Ranking 4 shapes of H₆⁵⁺

Shape I: Sites 1–6 are fixed at (0,0,3), (1,1,2), (2,0,1), (3,1,0), (4,2,1) and (5,3,0), in units of 1.4/√3.
Shape II: Sites 1–6 are fixed at (0,2,0), (1,1,1), (1,3,3), (2,0,0), (2,2,2) and (3,1,3), in units of 1.4/√3.
Shape III: Sites 1–6 are fixed at (0,1,3), (1,0,2), (1,2,0), (2,1,1), (3,2,2) and (4,3,1), in units of 1.4/√3.
Shape IV: Sites 1–6 are fixed at (0,2,1), (1,1,0), (1,3,2), (2,0,1), (2,2,3) and (3,1,2), in units of 1.4/√3.
Each site holds a proton. An electron in ℝ³ has H = −½Δ − Σ Zᵢ/rᵢ in atomic units, Zᵢ being the 6 charges and rᵢ its distances to them. How do I, II, III and IV rank by the ground energy E, and by E + U with the nuclear repulsion U?

Bounds are rounded outwards (lower ones down, upper ones up). Differences and the percentage come from the printed bounds.

First, each one's point group, its repulsion, and the upper bound from an atomic orbital exp(−Zᵢrᵢ) on the best site:
I (C₂): U = 5/1.4 + 4/√(15.68/3) + 1/√(21.56/3) + 2/√(37.24/3) + 2/√15.68 + 1/√(84.28/3) is in [6.9554, 6.9555]. Site 3 feels the potential 2/1.4 + 2/2.29 + 1/3.52 ≈ 2.59, and gives E ≤ −2.84.
II (C₂h): U = 5/1.4 + 6/√(15.68/3) + 2/√(21.56/3) + 2/√(37.24/3) is in [7.5095, 7.5096]. Site 2 feels the potential 3/1.4 + 2/2.29 ≈ 3.02, and gives E ≤ −3.17.
III (C₁): U = 5/1.4 + 5/√(15.68/3) + 3/√(21.56/3) + 1/√(37.24/3) + 1/√15.68 is in [7.4139, 7.4140]. Site 4 feels the potential 3/1.4 + 2/2.29 ≈ 3.02, and gives E ≤ −3.17.
IV (D₃d): U = 6/1.4 + 6/√(15.68/3) + 3/√(21.56/3) is in [8.0292, 8.0293]. Site 1 feels the potential 2/1.4 + 2/2.29 + 1/2.68 ≈ 2.68, and gives E ≤ −2.93.

By Lieb's monotonicity theorem, E can't fall if none of the 15 distances shrinks.
E(IV) ≤ E(I): sending IV's sites 1–6 to I's 1, 2, 6, 3, 5, 4 stretches R₁₃ from 1.4 to 5.30, R₁₅ from 2.29 to 3.96, R₁₆ from 2.68 to 3.52, R₂₃ from 2.29 to 3.96 and R₃₄ from 2.68 to 3.52.

Write E = −k²/2. Relative to −½Δ + k²/2, each k/rᵢ has the eigenvalue 1/n on the nth shell of Sturmians (hydrogen orbitals with exponent k) about its site. Raising these to 1/(N+1) past shell N can only strengthen the attraction, and dropping them only weaken it, so finite matrices enclose E (Birman–Schwinger). The table has these enclosures, and how many of the 6 pairs they order.
N | I | II | III | IV | by E | by E+U | time
2 | [−4.07, −2.15] | [−4.14, −2.37] | [−4.12, −2.34] | [−4.16, −2.49] | 0 | 0 | 0.1 s
4 | [−3.37, −2.97] | [−3.62, −3.41] | [−3.57, −3.33] | [−3.67, −3.51] | 2 | 3 | 0.2 s
6 | [−3.294, −3.212] | [−3.583, −3.548] | [−3.529, −3.491] | [−3.636, −3.605] | 6 | 6 | 0.3 s
8 | [−3.282, −3.256] | [−3.576, −3.561] | [−3.522, −3.506] | [−3.631, −3.617] | 6 | 6 | 1.3 s

With the best bounds above, the differences in E are II − IV in [0.041, 0.070], III − II in [0.039, 0.070] and I − III in [0.224, 0.266]. So IV < II < III < I. The widest enclosure is 7.8% of the least difference between IV and I, 0.335. The single orbitals wrongly put II below IV and III below IV. The differences in E + U are III − I in [0.192, 0.235], II − III in [0.025, 0.057] and IV − II in [0.449, 0.479]. So I < III < II < IV.